LiBe⁶⁺ at a bond length of 1.5, 4dδ state: a lower bound for an excited state, by cutting at its nodes

An electron moves around two fixed nuclei on the z axis: A, of charge 4, at z = −0.75, and B, of charge 3, at z = 0.75. Its distances are a from A and b from B. In atomic units, without the constant Coulomb energy between A and B,
  H = −∇²/2 + V, with V = −4/a − 3/b.
Use the prolate spheroidal coordinates λ = 2(a + b)/3 and μ = 2(a − b)/3, and let p = λ² − μ², so that λ ≥ 1, −1 ≤ μ ≤ 1 and V = 4μ/(3p) − 28λ/(3p). The eigenfunctions with angular momentum 2 about the axis can be taken to be (x + iy)² times a function of λ times a function of μ. E is the energy of the one with one node in λ and no nodes in μ, named here by its united-atom limit. Numerically, E ≈ −1.33145 (computed). The task is to prove E ≥ −1.332 without a basis set.

With the factor (x + iy)² taken out, 1.125p(H + 1.332) acts as the sum of
  L = −(λ² − 1)∂²/∂λ² − 6λ∂/∂λ + 1.4985λ² − 10.5λ and
  M = −(1 − μ²)∂²/∂μ² + 6μ∂/∂μ + 1.5μ − 1.4985μ².
Let F be L's eigenvalue with one node, and G be M's with no nodes. If −1.332 is replaced by a higher energy, F + G falls, because p > 0, and it vanishes at E. So the claim is that F + G ≥ 0. Numerically F ≈ 0.28411 and G ≈ −0.27693, so the two lower bounds can afford to lose 0.00718 between them.

To bound an eigenvalue with n nodes, cut the range at any n points. Vanishing there is n conditions, so by the min–max principle the eigenvalue is at least the lowest of the pieces' own lowest eigenvalues, for functions that vanish at the cuts. Nothing is lost if the cuts are at the true nodes. By Barta's inequality, a piece's lowest eigenvalue is at least the infimum of w = Lφ/φ, or Mφ/φ, for any smooth φ that is positive inside it. Take φ to be exp(−S) times a factor that vanishes at the cuts, with separate coefficients in S on each piece. Each round works on one variable, and first tries moving its cuts, if any are free to move. If there are none, or that wins back too little of the loss, it adds a term instead. The terms to try are drawn at random from a short list, with some constants sized from the computed mean of λ on its outermost piece. They are judged by the total over the pieces, since moving the cuts can share out a gain. Optimized values are only computed. The losses come from the printed numbers, as does the final percentage, which is rounded up.

A hydrogen-like 4d orbital with this energy has its radial node at r ≈ 1.84. At that distance from the axis in the midplane, λ = √(1 + 16r²/9), so first cut at λ = 2.6. With only λ in S, some piece has no bound (computed), so include ln(λ) too.
On 1 ≤ λ ≤ 2.6, with φ = (2.6 − λ) exp(−αλ − β ln(λ)),
  w = −β(λ² − 1)/λ² + 6β + (6α − 10.5)λ + 1.4985λ² − 2β(λ² − 1)/(λ(2.6 − λ)) − 2α(λ² − 1)/(2.6 − λ) + 6λ/(2.6 − λ) − (β/λ + α)²(λ² − 1).
The best choice is α ≈ 1.345 and β ≈ −0.0590, for which inf w ≈ 2.5.
On λ ≥ 2.6, with φ = (λ − 2.6) exp(−αλ − β ln(λ)),
  w = −β(λ² − 1)/λ² + 6β + (6α − 10.5)λ + 1.4985λ² + 2β(λ² − 1)/(λ(λ − 2.6)) + 2α(λ² − 1)/(λ − 2.6) − 6λ/(λ − 2.6) − (β/λ + α)²(λ² − 1).
The best choice is α ≈ 1.045 and β ≈ 0.8044, for which inf w ≈ −2.9.

μ needs no cut.
On −1 ≤ μ ≤ 1, with φ = exp(−αμ),
  w = −α²(1 − μ²) + (1.5 − 6α)μ − 1.4985μ².
The best choice is α ≈ 0.250, for which inf w ≈ −1.50.

Round 1. The bounds lose 3.2 on F and 1.2 on G, so work on F. The lowest piece is λ ≥ 2.6. A piece's level rises as it shrinks, so adjust the cut numerically, towards equal bounds. Rounded, the new cut is at λ = 2.9646, and inf w on the pieces is 0.2651 and 0.2658.

Round 2. The bounds lose 0.019 on F and 1.2 on G, so work on G. The best S is about 0.25μ, for which w is −1.2, −0.4, −0.1, −0.3 and −1.0 at μ = −0.9, −0.5, 0, 0.4 and 0.8. Try another term in S:
  term | inf w
  μ⁴ | −0.550
  μ⁶ | −0.721
  ln(2 + μ) | −0.413
  1/(2 − μ) | −0.422
  1/(2 + μ) | −0.490
Keep ln(2 + μ), so that S = αμ + β ln(2 + μ).

Round 3. The bounds lose 0.019 on F and 0.14 on G, so work on G. The best S is about −0.285μ + 1.06 ln(2 + μ), for which w is 0.85, −0.35, −0.33, −0.19 and −0.26 at μ = −0.9, −0.5, 0, 0.4 and 0.8. Try another term in S:
  term | inf w
  μ⁴ | −0.3630
  1/(2 + μ) | −0.3354
  1/(2 − μ) | −0.2994
  μ⁶ | −0.3643
Keep 1/(2 − μ), so that S = αμ + β ln(2 + μ) + γ/(2 − μ).

Round 4. The bounds lose 0.019 on F and 0.022 on G, so work on G. The best S is about 0.152μ + 0.43 ln(2 + μ) − 0.42/(2 − μ), for which w is −0.022, −0.297, −0.281, −0.299 and −0.021 at μ = −0.9, −0.5, 0, 0.4 and 0.8. Try another term in S:
  term | inf w
  ln(2 − μ) | −0.28299
  1/(2 + μ) | −0.28703
  μ⁴ | −0.27914
  μ² | −0.27824
Keep μ², so that S = αμ + β ln(2 + μ) + γ/(2 − μ) + δμ².

Round 5. The bounds lose 0.019 on F and 0.0013 on G, so work on F. An attempt to move the cut gains little. The piece whose bound is furthest below its own computed level is 1 ≤ λ ≤ 2.9646, where the best S is about 1.18443λ − 0.149 ln(λ), for which w is 0.285, 0.291, 0.265, 0.301 and 0.779 at λ = 1.1, 1.5, 2, 2.4 and 2.8. Try another term in S:
  term | inf w on each piece
  1/(5 + λ) | 0.28306, 0.28151
  1/λ | 0.28509, 0.28155
  λ³ | 0.27740, 0.26580
  λ² | 0.27978, 0.26580
  1/(1 + λ) | 0.27992, 0.27635
On the unbounded piece, λ² or λ³ would send w to −∞, so neither is ever used there, and the last entry in such a row is just the old bound.
Keep 1/λ, which has the highest total, so that S = αλ + β ln(λ) + γ/λ.

The bounds are now about 0.28155 and −0.27824, whose sum is safely positive. So it is enough to prove F ≥ 0.28 and G ≥ −0.28. On each piece, try subsets of the terms, and keep the fewest that leave room for rounding. Round their coefficients one at a time, optimizing the rest again. With these rounded coefficients, each piece's inequality is one for a polynomial on an interval, and is proved by Bernstein subdivision:
  1 ≤ λ ≤ 2.9646: φ = (2.9646 − λ) exp(−S) with S = 1.219λ − 0.256 ln(λ) − 0.08/λ gives w ≥ 0.28
  λ ≥ 2.9646: φ = (λ − 2.9646) exp(−S) with S = 1.2238λ − 0.283 ln(λ) − 0.12/λ gives w ≥ 0.28
  −1 ≤ μ ≤ 1: φ = exp(−S) with S = 0.302μ − 0.066 ln(2 + μ) − 0.02/(2 − μ) − 0.11μ² gives w ≥ −0.28
Hence F + G ≥ 0, and E ≥ −1.332, which is within 0.042% of the computed E.